Bounds on ground-state correlations in the t–J–V model on the two-leg ladder with flux π at n = 2/3

Spin-½ electrons move on an infinite one-dimensional lattice with sites A and B in each cell, and the operators c are projected so that no site is doubly occupied. Each cell's bonds, with the far end's cell offset in brackets, are of two types:
  α: A–A(1), with t = 1, J = 0.3; B–B(1), with t = −1, J = 0.3
  β (rungs): A–B, with t = 1.5, J = 0.68
Each site has three bonds.

  H = Σ_bonds [−t T_ij + V n_i n_j + J(S_i·S_j − (1/4) n_i n_j)],

with T_ij = Σ_σ (c†_iσ c_jσ + h.c.), n_i = n_i↑ + n_i↓ and S_i the spin at i. Here V = 0.5. There are n = 2/3 electrons per site, or 4/3 per cell, and e is the ground-state energy per site. What can be proved about ⟨S(A0)·S(A1)⟩ and ⟨T(A0,B0)⟩ and about other local means, in any ground state averaged over the translations and point symmetries of H? Sites are named by position, so B1 is site B of cell 1.

Bounds and proved ranges are rounded outwards (lower ends down, upper ends up). Percentages and ratios come from the printed numbers.

Averaging also over spin rotations changes none of the means bounded here. The state's expectation values (moments) have the given density, and obey four more kinds of constraint. Minimizing and maximizing a mean over all symmetric moments that do so is a semidefinite program, whose dual certifies the range. Symmetries may change signs of c, so within a type a hopping on a bond of opposite t counts with a minus sign.

Positivity: ⟨O†O⟩ ≥ 0 for every O on one bond, and for all linear combinations of the following. Operators are taken from windows: those of radius 0 to 4, counted in bonds, around the sites A0 A1 hold 2, 6, 10, 14 and 18 sites. The largest supplies c_i. That of radius 2 supplies S_i; n_i; c†_i c_j; c_i c_j; ñ_i c_j; S_i c_j; S_i S_j; S_i c_l. Here a pair i, j is a bond; l is two bonds from i; ñ_i = n_i − 2/3. Adjoints and all spin components are included. Positivity is also imposed for all O on the sites A0 B0 A1 B1. These involve 740 moments and give e ≥ −0.7129.

Energy: a ground state lies below every trial state. Uncorrelated sites, filled at random, have energy 59/225. A Fermi sea with one fixed spin direction on each site in a tripled cell (a net spin of 0.17 per site, densities that differ by up to 0.49 on equivalent sites) gives e ≤ −0.4634. Matrix-product states of bond dimension 16, 40 and 100 give e ≤ −0.6383, −0.6430 and −0.6442. So the moments' energy is held below −0.6442.

Stationarity: ⟨[H, O]⟩ = 0 for every number-conserving O. A search among O of low degree gave six independent equations with no new moments, raising the bound to −0.7126.

Stability: the state is a ground state of H − μN for some chemical potential μ, so ⟨O†[H − μN, O]⟩ ≥ 0. This is imposed for linear combinations of one-site operators from the window of radius 2. Since μ is unknown, they have to conserve N. For Hermitian O it is the sum rule ⟨[O, [H, O]]⟩ ≥ 0:
  O = n(A0) gives 1.5⟨T(A0,B0)⟩ + 2⟨T(A0,A1)⟩ ≥ 0;
  O = Sᶻ(A0) gives 0.375⟨T(A0,B0)⟩ − (34/75)⟨S(A0)·S(B0)⟩ + 0.5⟨T(A0,A1)⟩ − 0.4⟨S(A0)·S(A1)⟩ ≥ 0.

The table has the proved ranges as constraints are added, and then as some are weakened again.
constraints | ⟨S(A0)·S(A1)⟩ | ⟨T(A0,B0)⟩ | seconds
single bonds and energy | −0.416 to 0.122 | −0.020 to 0.667 | <0.1
positivity and energy | −0.218 to 0.060 | 0.310 to 0.665 | 4
+ stationarity | −0.211 to 0.059 | 0.331 to 0.661 | 4
+ stability | −0.211 to 0.059 | 0.331 to 0.661 | 5
all four, with the mean-field ceiling −0.4634 | −0.261 to 0.116 | −0.011 to 0.667 | 4
no energy ceiling | −0.313 to 0.152 | −0.052 to 0.667 | 4
no energy ceiling and no stability | −0.313 to 0.167 | −0.667 to 0.667 | 3
For ⟨S(A0)·S(A1)⟩, stationarity narrows the range by 2.9%. With no ceiling it is 1.7 times as wide. For ⟨T(A0,B0)⟩, stationarity narrows the range by 7.0%. With no ceiling it is 2.2 times as wide, and there stability cuts 46% of the range.

With all constraints, the proved ranges are these, beside uncertified values.
mean | bonds apart | proved range | best trial state | mean field
⟨T(A0,B0)⟩ | 1 | 0.331 to 0.661 | 0.563 | 0.511
⟨T(A0,A1)⟩ | 1 | 0.303 to 0.539 | 0.405 | 0.296
⟨T(A0,A2)⟩ | 2 | −0.195 to 0.342 | 0.087 | −0.034
⟨T(A0,A3)⟩ | 3 | −0.350 to 0.325 | 0.003 | −0.014
⟨T(A0,B2)⟩ | 3 | −0.269 to 0.296 | 0.014 | −0.035
⟨S(A0)·S(A1)⟩ | 1 | −0.211 to 0.059 | −0.075 | 0.004
⟨S(A0)·S(B0)⟩ | 1 | −0.232 to 0.049 | −0.078 | −0.047
⟨S(A0)·S(A2)⟩ | 2 | −0.261 to 0.134 | −0.056 | 0.012
⟨S(A0)·S(B1)⟩ | 2 | −0.206 to 0.085 | −0.038 | 0.020
⟨S(A0)·S(B2)⟩ | 3 | −0.343 to 0.250 | −0.044 | 0.022
⟨n(A0) n(B0)⟩ | 1 | 0.333 to 0.437 | 0.368 | 0.377
⟨n(A0) n(A1)⟩ | 1 | 0.347 to 0.449 | 0.402 | 0.396
⟨n(A0) n(A2)⟩ | 2 | 0.356 to 0.536 | 0.438 | 0.427
⟨n(A0) n(B1)⟩ | 2 | 0.374 to 0.511 | 0.432 | 0.419
⟨n(A0) n(B2)⟩ | 3 | 0.353 to 0.534 | 0.442 | 0.426
⟨n(A0) n(A3)⟩ | 3 | 0.333 to 0.554 | 0.444 | 0.480

The sign of the spin correlation is left open for ⟨S(A0)·S(A1)⟩, ⟨S(A0)·S(B0)⟩, ⟨S(A0)·S(A2)⟩, ⟨S(A0)·S(B1)⟩ and ⟨S(A0)·S(B2)⟩. The ranges exclude the mean-field value of ⟨T(A0,A1)⟩. The energy itself is known to 7.5% of the 0.9064 gained over the uncorrelated sites: −0.7126 ≤ e ≤ −0.6442.